A sum of squares for two coupled anharmonic coordinates

(a) A particle in two dimensions has H = −∇² + V with V = 9y⁴ − xy²/4 + 2x² (ħ²/2m = 1). E₀ is its lowest energy. Enclose E₀ between a sum of squares and a Gaussian.
(b) As in (a), with V = 9y⁴ − xy²/4 + 9x².

Bounds are rounded outwards (lower ones down, upper ones up). Gaps and percentages come from the rounded numbers as printed.

(a) For any real vector field W, H = ΣAᵢ†Aᵢ + U with Aᵢ = ∂ᵢ + Wᵢ and U = V + div W − |W|². So E₀ ≥ min U.

W = (7x/5, 7y/5) has div W = 14/5 and |W|² = 49x²/25 + 49y²/25, so
  U = 9y⁴ − xy²/4 + x²/25 − 49y²/25 + 14/5
    = 9(y² − x/72 − 1/9)² + (551/14400)(x − 200/551)² + y²/25 + 7394/2755
and E₀ ≥ 7394/2755 > 2.68.

W = (4x/3, 2y) has div W = 10/3 and |W|² = 16x²/9 + 4y², so
  U = 9y⁴ − xy²/4 + 2x²/9 − 4y² + 10/3
    = 9(y² − x/72 − 2/9)² + (127/576)(x − 16/127)² + 3298/1143
and E₀ ≥ 3298/1143 > 2.88.

Upper bound. Let ψ² be Gaussian with variances (α, β) and mean (x₀, 0), so that its kinetic energy is 1/(4α) + 1/(4β). Here ⟨V⟩ = 27β² − x₀β/4 + 2x₀² + 2α. With α = 1/3, β = 1/6 and x₀ = 0, E₀ ≤ (3/4 + 3/2) + (3/4 + 2/3) = 11/3 < 3.67.

So 2.88 ≤ E₀ ≤ 3.67, a gap of 22% of the zero-point energy. Numerically (uncertified) E₀ ≈ 3.620. On the same scale the lower bounds 2.68 and 2.88 miss it by 26% and 20%, and the upper by 1.4%.

(b) W = (5x/2, 5y/2) has div W = 5 and |W|² = 25x²/4 + 25y²/4, so
  U = 9y⁴ − xy²/4 + 11x²/4 − 25y²/4 + 5
    = 9(y² − x/72 − 13/36)² + (1583/576)(x − 26/1583)² + y²/4 + 6056/1583
and E₀ ≥ 6056/1583 > 3.82.

W = (35x/12, 2y) has div W = 59/12 and |W|² = 1225x²/144 + 4y², so
  U = 9y⁴ − xy²/4 + 71x²/144 − 4y² + 59/12
    = 9(y² − x/72 − 2/9)² + (283/576)(x − 16/283)² + 45547/10188
and E₀ ≥ 45547/10188 > 4.47.

Upper bound. Here ⟨V⟩ = 27β² − x₀β/4 + 9x₀² + 9α. With α = 1/6, β = 1/6 and x₀ = 0, E₀ ≤ (3/2 + 3/2) + (3/4 + 3/2) = 21/4 = 5.25.

So 4.47 ≤ E₀ ≤ 5.25, a gap of 15% of the zero-point energy. Numerically (uncertified) E₀ ≈ 5.206. On the same scale the lower bounds 3.82 and 4.47 miss it by 27% and 14%, and the upper by 0.85%.